Weighted clusters for the SU(6) Heisenberg model on the triangular lattice

SU(6) spins, each with six colours, sit on the infinite triangular lattice. Its 2D cell has one site (A), and A(1,0) is A shifted by (1,0) cells. Each cell's three bonds are equivalent, with J = 1: A–A(1,0), A–A(0,1), A–A(1,−1).
H = Σ J Pᵢⱼ counts each bond once. Pᵢⱼ swaps two sites' colours. Bound the ground-state energy per site, e.

Bounds are rounded outwards (lower ones down, upper ones up), and a tiny safety margin can shift even round values. Unless stated otherwise, gaps and percentages come from the printed numbers.

Let p be the mean of ⟨P⟩ over the bonds. Then e = 3p. The contents of Young diagrams with at most six rows show 6p ≥ −5 on a six-arm star (A, A(1,0), A(−1,0), A(0,1), A(0,−1), A(1,−1), A(−1,1)). Multiplying by 0.5 gives e ≥ −2.5000.

Any state bounds e from above. These repeat a unit along the given cell vectors, perhaps with commuting or disjoint gates on top, so that interval arithmetic can evaluate them on the infinite lattice.
optimized unit | repeated by | e ≤
three unentangled spins | (1,1) (1,−2) | 10⁻⁶
one 6-site cluster | (3,−3) (1,1) | −1.25 + 10⁻⁶
one 6-site cluster joined by three 2-site gates | (2,−2) (1,2) | −1.2521

For Anderson's cluster bound, spread one cell's total coupling, 3 for p, over the matching terms in a cluster, to make an operator W. Averaged over its symmetry copies, ⟨W⟩ = e in the ground state, so e ≥ λ for its lowest eigenvalue λ. The weights can be tuned, and other terms added with weights that cancel over equivalent places, since neither changes that average. These are four of 21 clusters tried with tuned weights, each the best trade-off of bound and simplicity in its size range, except III, picked as a weaker contrast:
I, a triangle: A, A(1,0), A(0,1)
II, A with its six neighbours: A, A(1,0), A(−1,0), A(0,1), A(0,−1), A(1,−1), A(−1,1)
III, a triangle with four of its nine neighbours: A, A(1,0), A(0,1), A(1,1), A(1,−1), A(0,−1), A(0,2)
IV, A with its six neighbours and two further sites: A, A(−1,0), A(0,−1), A(−1,1), A(1,0), A(0,1), A(1,−1), A(−1,−1), A(−2,1)

The table has certified lower bounds on e, with the number of free weights in brackets. The gap is from a row's best bound to the best trial state's energy, relative to 1.7521, that state's depth below the infinite-temperature energy 0.5.
cluster | sites | bonds | equal weights | tuned weights | added pair terms | added three-site terms | gap | seconds
I | 3 | 3 | −3.0001 | none free | none free | not run | 99.8% | <0.1
II | 7 | 12 | −2.5001 | −2.5001 (1) | none free | −2.5001 (2) | 71% | 0.6
III | 7 | 11 | −2.7508 | −2.6380 (5) | −2.6380 (7) | −2.6380 (17) | 79% | 0.7
IV | 9 | 16 | −2.2969 | −2.2003 (8) | −2.1663 (17) | not run | 52% | 2
On IV, tuned weights close 9.2% of the gap from −2.2969 and added pair terms 3.3%.

Number the sites of IV from 1 to 9. Each row's terms share its weight evenly.
for | terms | equal weight | mean in a ground state of that W | tuned weight
p | 1–2 | 0.1875 | −0.467 | 0.51
p | 1–3, 1–4 | 0.375 | −0.674 | 0.64
p | 1–5 | 0.1875 | −0.743 | 0.34
p | 1–6, 1–7 | 0.375 | −0.781 | 0.58
p | 2–3, 2–4 | 0.375 | −0.829 | 0.17
p | 2–8, 2–9 | 0.375 | −0.903 | 0.43
p | 3–7, 4–6 | 0.375 | −0.590 | 0.1
p | 3–8, 4–9 | 0.375 | −0.839 | 0.26
p | 5–6, 5–7 | 0.375 | −0.903 | −0.03
Equal weights let p be −0.903 on 5–6 but −0.467 on the equivalent 1–2. Tuning gives these two terms the weights −0.015 and 0.51, and both means become −0.733 in a mixture of the tuned W's lowest states. For the Young diagrams [3,2,1,1,1,1], [2,2,2,1,1,1], [4,1,1,1,1,1], [2,2,2,2,1], [3,2,2,1,1], W's lowest levels are −2.2008, −2.2006, −2.1809, −1.9686, −1.9072, and no other sector goes below the least of them. With these rounded weights, interval Cholesky factorization proves W ≥ −2.2008, so e ≥ −2.2008. The table's −2.2003 comes from a separate certificate, with the weights tuned to seven decimals.

That optimum still tells apart operators that the lattice makes equivalent. Added terms equalize the sets (a) and (b) in turn, each the best of up to four tried, using eight of the nine further free weights.
set | added terms | mean just before its turn | weight
(a) | P on 1–8, 1–9 | −0.151 | 0.195
(a) | P on 2–6, 2–7 | −0.193 | −0.02
(a) | P on 3–4 | −0.309 | −0.012
(a) | P on 3–5, 4–5 | −0.296 | −0.074
(a) | P on 6–7 | −0.621 | −0.056
(a) | P on 8–9 | −0.680 | −0.033
(b) | P on 2–5 | −0.116 | 0.007
(b) | P on 3–6, 4–7 | −0.169 | −0.008
(b) | P on 3–9, 4–8 | −0.126 | 0.008
(b) | P on 6–9, 7–8 | −0.247 | −0.007
The nine earlier weights are now 0.409, 0.638, 0.403, 0.786, 0.154, 0.423, 0.075, 0.105, 0.007. With this rounding, W ≥ −2.1667, so e ≥ −2.1667, a gain of 0.0341. With unrounded weights, the two steps bring 98% and 2% of the gain. The table's −2.1663 comes from a separate certificate, with all 17 free weights tuned to seven decimals.

The best lower bound is the table's entry for IV with added pair terms, whose certificate isn't printed. So −2.1663 ≤ e ≤ −1.2521, which is 1.2521 to 2.1663 below the unentangled state's 0.